A ground-state bootstrap for a spin-½ chain of period two with XIZ, YIY, XX, XZ and YY terms

Each cell n ∈ ℤ has two spins ½, with Pauli matrices (Xₙ, Yₙ, Zₙ) and (X′ₙ, Y′ₙ, Z′ₙ), and

H = Σₙ [−XₙZₙ₊₁ + 1.5 (YₙYₙ₊₁ + YₙY′ₙ) − 0.5 X′ₙXₙ₊₁ − 2 XₙZ′ₙ].

Without a trial state, bound ⟨Y′ₙYₙ₊₁⟩ and the energy per cell, e, in every translation-invariant ground state.

Bounds are rounded outwards (lower ones down, upper ones up). Widths and percentages come from the printed bounds.

A ground state is stationary and no local operator A can lower its energy, so ⟨[H, A]⟩ = 0 and ⟨A†[H, A]⟩ ≥ 0. For example,

[H, Xₙ] = 2i(−1.5ZₙY′ₙ − Xₙ₋₁Yₙ − 1.5Yₙ₋₁Zₙ − 1.5ZₙYₙ₊₁),
[H, Zₙ] = 2i(0.5X′ₙ₋₁Yₙ + 1.5XₙY′ₙ + 2YₙZ′ₙ + 1.5Yₙ₋₁Xₙ + 1.5XₙYₙ₊₁ + YₙZₙ₊₁),
[H, X′ₙ] = 2i(−2XₙY′ₙ − 1.5YₙZ′ₙ),
[H, Z′ₙ] = 2i(1.5YₙX′ₙ + 0.5Y′ₙXₙ₊₁).

A semidefinite program over locally translation-invariant density matrices on five spins (ordered 1, 1′, 2, …) gives only ⟨Y′ₙYₙ₊₁⟩ ≥ −1. Each line adds one equation, or the real part of one inequality, rescaled and with its strings translated to the origin. It was picked for its gain and brevity, from up to 12 violated ones tried at that step. Its value at the previous optimum and the program's new bound follow.
- A = Z₁ + 2X′₁ + 2iX₁Y′₁: ⟨24X₁Z′₁ − 11Y₁Y′₁ + 8Z₁X′₁ + 5X′₁X₂ + 12Y′₁Y₂ + 10X₁Z₂ − 30Y₁Y₂ + 12Y₁Y′₂⟩ ≥ 20 (was −12.27), and now ⟨Y′ₙYₙ₊₁⟩ ≥ −0.761.
- A = Z′₁ − iY₁X′₁: ⟨3Y₁Y′₁ − X′₁X₂ − 2X₁Z₂⟩ ≤ −3 (was −0.91), and now ⟨Y′ₙYₙ₊₁⟩ ≥ −0.423.
- A = X′₁ + iX₁Y′₁: ⟨8X₁Z′₁ − 6Y₁Y′₁ + 6Z₁X′₁ + X′₁X₂ + 2X₁Z₂ − 6Y₁Y₂⟩ ≥ 8 (was 6.58), and now ⟨Y′ₙYₙ₊₁⟩ ≥ −0.257.
- A = Y′₁Z₂Z′₂: ⟨4Y′₁Y₂ + 4X₁X′₁Z₂Z′₂ + 3Y₁Y′₁X₂Z′₂ + 3Y′₁X₂Z′₂Y₃ + 2Y′₁Y₂Z′₂Z₃ + Y′₁Z₂Y′₂X₃⟩ = 0 (was −3.43), and now ⟨Y′ₙYₙ₊₁⟩ ≥ −0.211.

Starting afresh from ⟨Y′ₙYₙ₊₁⟩ ≤ 1:
- A = 2Y′₁ − iX₁X′₁: ⟨10X₁Z′₁ + 2X′₁X₂ + X₁Z₂ − 3Y₁Y₂⟩ ≥ 8 (was 0.11), and now ⟨Y′ₙYₙ₊₁⟩ ≤ 0.777.
- A = Z′₁X₂Y′₂: ⟨3Z′₁Z₂ − Y′₁Y′₂ − 4Z′₁X′₂ + 2X₁Z′₁Y₂Y′₂ − 3Y₁X′₁X₂Y′₂ + 3Y₁Z′₁Z₂Y′₂ + Z′₁X₂Z′₂X₃ + 3Z′₁Z₂Y′₂Y₃⟩ = 0 (was −2.65), and now ⟨Y′ₙYₙ₊₁⟩ ≤ 0.758.
- A = Y′₁Z₂Z′₂: ⟨4Y′₁Y₂ + 4X₁X′₁Z₂Z′₂ + 3Y₁Y′₁X₂Z′₂ + 3Y′₁X₂Z′₂Y₃ + 2Y′₁Y₂Z′₂Z₃ + Y′₁Z₂Y′₂X₃⟩ = 0 (was 1.74), and now ⟨Y′ₙYₙ₊₁⟩ ≤ 0.681.
- A = Z₁Z′₁Y₂: ⟨3X₁Z′₁ + 4Y₁Y₂ − 4Z₁Z′₁Z₂Z′₂ + X′₁Y₂Z′₂Y₃ − 2Z₁Z′₁Z₂Z₃ + 3Y₁X₂Z′₂Y₃⟩ = 0 (was −0.37), and now ⟨Y′ₙYₙ₊₁⟩ ≤ 0.676.

Starting afresh from e ≤ 3.974:
- A = 2X′₁ + 2iX₁Y′₁ + iY₁Z′₁: ⟨48X₁Z′₁ − 43Y₁Y′₁ + 40Z₁X′₁ + 6X′₁X₂ + 12X₁Z₂ − 24Y₁Y₂ − 4Z₁X₂ − 8X₁X′₂⟩ ≥ 44 (was −125.80), and now e ≤ −0.127.
- A = Y₁ − 2Y′₁ + iX₁X′₁: ⟨24X₁Z′₁ + 8Y₁Y′₁ − 16Z₁X′₁ + 5X′₁X₂ + 6X₁Z₂ − 6Y₁Y₂ + 4X₁X′₂⟩ ≥ 16 (was −23.61), and now e ≤ −0.462.
- A = X₁ + 2Z′₁ − 2iY₁X′₁: ⟨12X₁Z′₁ + 27Y₁Y′₁ + 12Z₁X′₁ − 8X′₁X₂ − 18X₁Z₂ + 6Y₁Y₂ − 8X₁X′₂⟩ ≤ −24 (was 50.56), and now e ≤ −2.297.

The state may be averaged over complex conjugation and over the Pauli strings that commute with H, which settles many equations. With the remaining ones that fit the window (for single strings A within it), and the inequalities of all A on k adjacent spins, the bounds are as follows. Widths are those of e, relative to the estimate |e| ≈ 3.91485 from the trial state below.

spins | k | equations | ⟨Y′ₙYₙ₊₁⟩ | e | width / |e| | time
3 | 1 | 0 | −1 to 1 | −4.332 to 0.001 | 111% | 0.05 s
4 | 1 | 0 | −1 to 1 | −4.292 to 0.001 | 110% | 0.05 s
5 | 3 | 12 | 0.112 to 0.597 | −3.988 to −3.621 | 9.4% | 0.4 s
6 | 3 | 28 | 0.135 to 0.588 | −3.9861 to −3.634 | 9.0% | 3 s

A matrix-product state of bond dimension 32 has ⟨Y′ₙYₙ₊₁⟩ = 0.3676 and proves e ≤ −3.91485. On six spins:

conditions | ⟨Y′ₙYₙ₊₁⟩
equations only | −0.889 to 0.856
equations, k = 1 | −0.828 to 0.856
equations, k = 2 | 0.059 to 0.625
equations, k = 3 | 0.135 to 0.588
e ≤ −3.91485 only | 0.219 to 0.697
equations, k = 3, e ≤ −3.91485 | 0.321 to 0.541

On six spins positivity alone gives e ≥ −4.0005, and commutators raise that to −3.9861, closing about 17% of its gap to −3.91485. Without a trial state, the best bounds are 0.135 ≤ ⟨Y′ₙYₙ₊₁⟩ ≤ 0.588 and −3.9861 ≤ e ≤ −3.634. They come from the first table's row for six spins. The programs' certificates are not printed.